Bottom of the lowest band, from local energies, in a body-centred tetragonal lattice with space group I4/m

A particle in the infinite continuum has H = −∇² + V, where

V = 0.6 C₁ + 0.2 C₂
C₁ = cos x cos z + cos y cos z
C₂ = cos(2x − y) cos z + cos(x + 2y) cos z

The coordinates are the phases bᵢ·r of the conventional cell's reciprocal basis, so ∇² = ∂x² + ∂y² + 0.75∂z², with energies in units of ħ²b₁²/2m. Reciprocal vectors G = (h, j, l) have integer entries with h + j + l even, and |G|² = h² + j² + 0.75l². Bound the least energy E₀, which is measured from V's mean.

Bounds are rounded outwards (lower ones down, upper ones up). Percentages come from the printed numbers.

Term by term, V ≥ v = −(0.6×2 + 0.2×2) = −1.6. To improve on E₀ ≥ −1.6, write H = (∇ + ∇S)†·(∇ + ∇S) + ε, with S real and periodic. Here ε = V + ∇²S − |∇S|² is the local energy of exp(−S). The first term is nonnegative and annihilates exp(−S), so min ε ≤ E₀ ≤ max ε (Barta).

Build S from C₁ and C₂. Each symmetrized wave C below has −∇²C = tC, so its coefficient in ∇Cᵢ·∇Cⱼ is that in CᵢCⱼ times (tᵢ + tⱼ − t)/2.

wave | t | size at most
C₁ | 1.75 | 2
C₂ | 5.75 | 2
C₃ = cos x cos y | 2 | 1
C₄ = cos 2z | 3 | 1
C₅ = cos 2x + cos 2y | 4 | 2
C₆ = cos x cos y cos 2z | 5 | 1
C₇ = cos 2x cos 2z + cos 2y cos 2z | 7 | 2
C₈ = cos 2x cos 2y | 8 | 1
C₉ = cos(3x + y) + cos(x − 3y) | 10 | 2
C₁₀ = cos(3x − y) + cos(x + 3y) | 10 | 2
C₁₁ = cos 2x cos 2y cos 2z | 11 | 1
C₁₂ = cos(3x + y) cos 2z + cos(x − 3y) cos 2z | 13 | 2
C₁₃ = cos(3x − y) cos 2z + cos(x + 3y) cos 2z | 13 | 2
C₁₄ = cos(4x − 2y) + cos(2x + 4y) | 20 | 2
C₁₅ = cos(4x − 2y) cos 2z + cos(2x + 4y) cos 2z | 23 | 2

C₁² = 1/2 + C₃ + (1/2) C₄ + (1/4) C₅ + C₆ + (1/4) C₇, so |∇C₁|² = 7/8 + (3/4) C₃ + (1/8) C₄ − (1/16) C₅ − (3/4) C₆ − (7/16) C₇
C₁C₂ = (1/2) C₃ + (1/4) C₅ + (1/2) C₆ + (1/4) C₇ + (1/2) C₈ + (1/4) C₁₀ + (1/2) C₁₁ + (1/4) C₁₃, so ∇C₁·∇C₂ = (11/8) C₃ + (7/16) C₅ + (5/8) C₆ + (1/16) C₇ − (1/8) C₈ − (5/16) C₁₀ − (7/8) C₁₁ − (11/16) C₁₃
C₂² = 1/2 + (1/2) C₄ + (1/2) C₉ + (1/2) C₁₂ + (1/4) C₁₄ + (1/4) C₁₅, so |∇C₂|² = 23/8 + (17/8) C₄ + (3/8) C₉ − (3/8) C₁₂ − (17/16) C₁₄ − (23/16) C₁₅

For S = s₁C₁ + s₂C₂, ε has mean −0.875 s₁² − 2.875 s₂², and its terms include C₁ times 0.6 − 1.75 s₁ and C₂ times 0.2 − 5.75 s₂.

The coefficients 12/35 and 4/115 would make ∇²S cancel V. Tuned for a term-by-term estimate, S = 0.34 C₁ + 0.035 C₂ gives
ε = −0.104671875 + 0.005 C₁ − 0.00125 C₂ − 0.119425 C₃ − 0.017053125 C₄ − 0.0031875 C₅ + 0.071825 C₆ + 0.0490875 C₇ + 0.002975 C₈ − 0.000459375 C₉ + 0.0074375 C₁₀ + 0.020825 C₁₁ + 0.000459375 C₁₂ + 0.0163625 C₁₃ + 0.0013015625 C₁₄ + 0.0017609375 C₁₅.
The waves add up to at most 0.4048 in size, so E₀ ≥ −0.510.

Tuned for the true minimum, S = 0.27 C₁ + 0.038 C₂ gives
ε = −0.067939 + 0.1275 C₁ − 0.0185 C₂ − 0.08289 C₃ − 0.012181 C₄ − 0.00442125 C₅ + 0.04185 C₆ + 0.03061125 C₇ + 0.002565 C₈ − 0.0005415 C₉ + 0.0064125 C₁₀ + 0.017955 C₁₁ + 0.0005415 C₁₂ + 0.0141075 C₁₃ + 0.00153425 C₁₄ + 0.00207575 C₁₅.
At (0, 0, π/2), ε ≈ −0.285, and subdivision proves −0.329 ≤ ε ≤ 0.22 everywhere.

Since min ε is concave in S, it can be maximized numerically, and then proved by subdivision. The listed waves join S in order of their terms' sizes in the last ε above. The shortfall is measured from the upper end of −0.11286 ≤ E₀ ≤ −0.11285, which Ritz's method and a Schur complement give in 545 fully symmetric functions (the ground state is positive, so it has that symmetry).

waves in S | rounded coefficients of C₁, C₂ | E₀ ≥ | relative shortfall | time
C₁ and C₂ | 0.27, 0.039 | −0.327 | 190% | 45 ms
+ C₃, C₇ | 0.32, 0.030 | −0.190 | 68% | 0.1 s
+ C₆, C₁₁, C₁₃ | 0.35, 0.032 | −0.143 | 27% | 0.5 s
+ C₄, C₅, C₈, C₉, C₁₀, C₁₂, C₁₄, C₁₅ | 0.34, 0.031 | −0.133 | 18% | 0.8 s
+ 15 more from the previous row's ε | 0.35, 0.032 | −0.1145 | 1.5% | 1.1 s

Second-order perturbation theory gives −0.6²×(1/2)/1.75 − 0.2²×(1/2)/5.75 ≈ −0.1063, which is provably too high, by about 5.8% of |E₀|.

Scale V by λ, and compare the first row's bound and relative shortfall with those of the Schur complement on the 8 functions of least t, which lowers λV among the rest to a floor proved afresh for each λ. Barta's bounds use the unrounded coefficients.

λ | E₀ at most | floor of λV | rounded coefficients in S | Barta | Schur
0.25 | −0.00667278 | −0.4 | 0.082, 0.0094 | −0.02530 (279%) | −0.00667290 (0.0018%)
1 | −0.11285 | −1.6 | 0.27, 0.039 | −0.327 (190%) | −0.11302 (0.15%)
4 | −2.06 | −6.4 | 0.71, 0.13 | −2.83 (37%) | −2.26 (9.7%)
16 | −16.08 | −25.6 | 1.6, 0.31 | −17.04 (6.0%) | −22.6 (41%)

Barta's bound is the higher only at λ = 16.